Pairing of 12 active electrons in shells of a circular disc: quasi-spin bounds

Above eleven frozen levels, the model keeps six levels at ε = 0, 0.4, 2.3, 2.4, 3.6, 4 (in model units), with room for 2, 2, 2, 2, 2, 1 time-reversed pairs. Of the 12 electrons, one in level 2 and one in level 5 stay unpaired (seniority 2), and their fixed energy 4 is left out. With p_j pairs in level j, and S₊ = Σ S_j₊ creating a pair in any state,
H = 0.8 p₂ + 4.6 p₃ + 4.8 p₄ + 7.2 p₅ + 8 p₆ − G S₊S₋, G = 0.2.
Bound the lowest energy E in this sector.

Bounds are rounded outwards (lower ones down, upper ones up), and the terms that go into them to the safe side. Gaps come from the printed numbers, unless stated otherwise.

Blocking leaves Ω = 2, 1, 2, 2, 1, 1 places for 5 pairs. The levels are quasi-spins 1, 1/2, 1, 1, 1/2, 1/2, with S_j₊S_j₋ = p_j(Ω_j − p_j + 1). The Fermi sea p = (2, 1, 2, 0, 0, 0) gives E ≤ 10 − 0.2·(2·1 + 1·1 + 2·1) = 9. The total quasi-spin is ≤ 9/2, so its Casimir gives S₊S₋ ≤ 5·5 = 25 and E ≥ 10 − 0.2·25 = 5. The state φ that attains 25 fills each level to 5/9, and has energy (5/9)·34.8 − 5 ≤ 14.334.

Schur complement. The state φ draws 5 of 9 places without replacement, so its energy variance is (5·4/8)·[204.88/9 − (34.8/9)²] ≤ 19.5334. Orthogonal to φ the quasi-spin is ≤ 7/2, so S₊S₋ ≤ 4·4 and H ≥ 10 − 0.2·16 = 6.8. With φ's energy rounded down, the lower root of (14.3333 − E)(6.8 − E) = 19.5334 gives E ≥ 4.759.

Pair vibrations (RPA). Close the lowest two levels, with three pairs and energy 0.8. Let b = S_j₋/√Ω_j above and S_j₊/√Ω_j below. Then b†b is at most the number of excitations and [b, b†] ≤ 1, so Bogoliubov's sum of squares for true bosons, if stable, still bounds H from below. The modes solve
2/z + 1/(z − 0.8) + 2/(4.6 − z) + 2/(4.8 − z) + 1/(7.2 − z) + 1/(8 − z) = 1/0.2.
At z = 3.5732 the left side is at most 0.559723 + 0.360595 + 1.947799 + 1.630258 + 0.275726 + 0.225897 < 1/0.2, so this chemical potential is stable, and the roots below that are ≤ 0.3356 and 1.3074. Their shifts from the closed levels give the zero-point energy, and the two extra pairs count at the chemical potential, so E ≥ 0.8 + 2·3.5732 − (0.3356 − 0) − (1.3074 − 0.8) ≥ 7.103.

Two-level pieces. Write H as a sum of five pieces, each with one step of the spectrum and a share of G, so that E is at least the sum of their minima. With q pairs above level k, a piece is tridiagonal in q, for two quasi-spins that Perron–Frobenius makes maximal.
k | piece | quasi-spins | q | lowest ≥
1 | 0.8 q − 0.002 S₊S₋ | 1, 7/2 | 3 to 5 | 2.3658
2 | 3.8 q − 0.138 S₊S₋ | 3/2, 3 | 2 to 5 | 5.6079
3 | 0.2 q − 0.018 S₊S₋ | 5/2, 2 | 0 to 4 | −0.1639
4 | 2.4 q − 0.04 S₊S₋ | 7/2, 1 | 0 to 2 | −0.6210
5 | 0.8 q − 0.002 S₊S₋ | 4, 1/2 | 0 to 1 | −0.0402
Piece 1 has diagonal (2.366, 3.164, 3.97) and off-diagonal −0.002·(√32, √30). Shifted by −2.3658, its pivots are 0.000200, 0.158, 1.6 > 0.
Piece 4 has diagonal (−0.6, 1.68, 4.12) and off-diagonal −0.04·(√30, √32). Shifted by 0.6210, its pivots are 0.0210, 0.0153, 1.4 > 0.
Piece 5 has diagonal (−0.04, 0.758) and off-diagonal −0.002·(√20). Shifted by 0.0402, its pivots are 0.000200, 0.40 > 0.
Summing all five, E ≥ 7.148.

Barta. No off-diagonal element of H is positive, so E is at least the least local energy Hψ/ψ of any ψ > 0. With the amplitude Π x_j^p_j on each placement of the 5 pairs, Hψ/ψ = Σ 2ε_j p_j − G[5 + (Σ p_j/x_j)(Σ (Ω_j − p_j) x_j)]. For x = 1, 1, 0.336, 0.281, 0.0952, 0.0952, the five lowest of the 48 fillings p and the highest are
(0, 0, 1, 2, 1, 1): 29.4 − 0.2·(5 + 31.1021·3.336) ≥ 7.648
(2, 1, 2, 0, 0, 0): 10 − 0.2·(5 + 8.9524·0.7524) ≥ 7.652
(2, 1, 0, 2, 0, 0): 10.4 − 0.2·(5 + 10.1175·0.8624) ≥ 7.654
(2, 1, 1, 1, 0, 0): 10.2 − 0.2·(5 + 9.535·0.8074) ≥ 7.660
(0, 0, 2, 1, 1, 1): 29.2 − 0.2·(5 + 30.5196·3.281) ≥ 8.173
(0, 1, 2, 2, 0, 0): 19.6 − 0.2·(5 + 14.0699·2.1904) ≥ 12.436
So E ≥ 7.648.

The projected BCS state (S₁₊ + 0.85 S₂₊ + 0.17 S₃₊ + 0.14 S₄₊ + 0.04 S₅₊ + 0.032 S₆₊)⁵|blocked⟩/5! has a squared norm of about 0.00286, the t⁵ coefficient of (1 + t)² (1 + 0.7225 t) (1 + 0.0289 t)² (1 + 0.0196 t)² (1 + 0.0016 t) (1 + 0.001024 t). It has ⟨p⟩ ≈ 1.97, 0.977, 1.12, 0.866, 0.0446, 0.0287 and, from unrounded values, Σ 2ε_j⟨p_j⟩ ≤ 10.62521 and ⟨S₊S₋⟩ ≥ 13.18985, so E ≤ 10.62521 − 0.2·13.18985 ≤ 7.9873. Barta's least and greatest local energies Hψ/ψ for a converged ψ > 0 (48 components, 20 ms) give 7.9745 ≤ E ≤ 7.9746, with ⟨p⟩ ≈ 1.97, 0.978, 1.11, 0.867, 0.0442, 0.0288. That upper bound is a gain of 1.0254 on the sea, of which this projected state misses 1.2%.

The column G = 0.2 gives the gap from each lower bound above to 7.9746, as a share of that gain. The other two use their own gains, and retuned, unrounded bounds.
method | G = 0.05 | G = 0.2 | G = 0.8 | time
Casimir | 1045% | 290% | 73% | <1 ms
Schur | 2618% | 314% | 33% | <1 ms
bosons | 149% | 85% | 50% | 0.1 s
two-level pieces | 286% | 81% | 12% | 0.2 s
Barta | 68% | 32% | 6.6% | 50 ms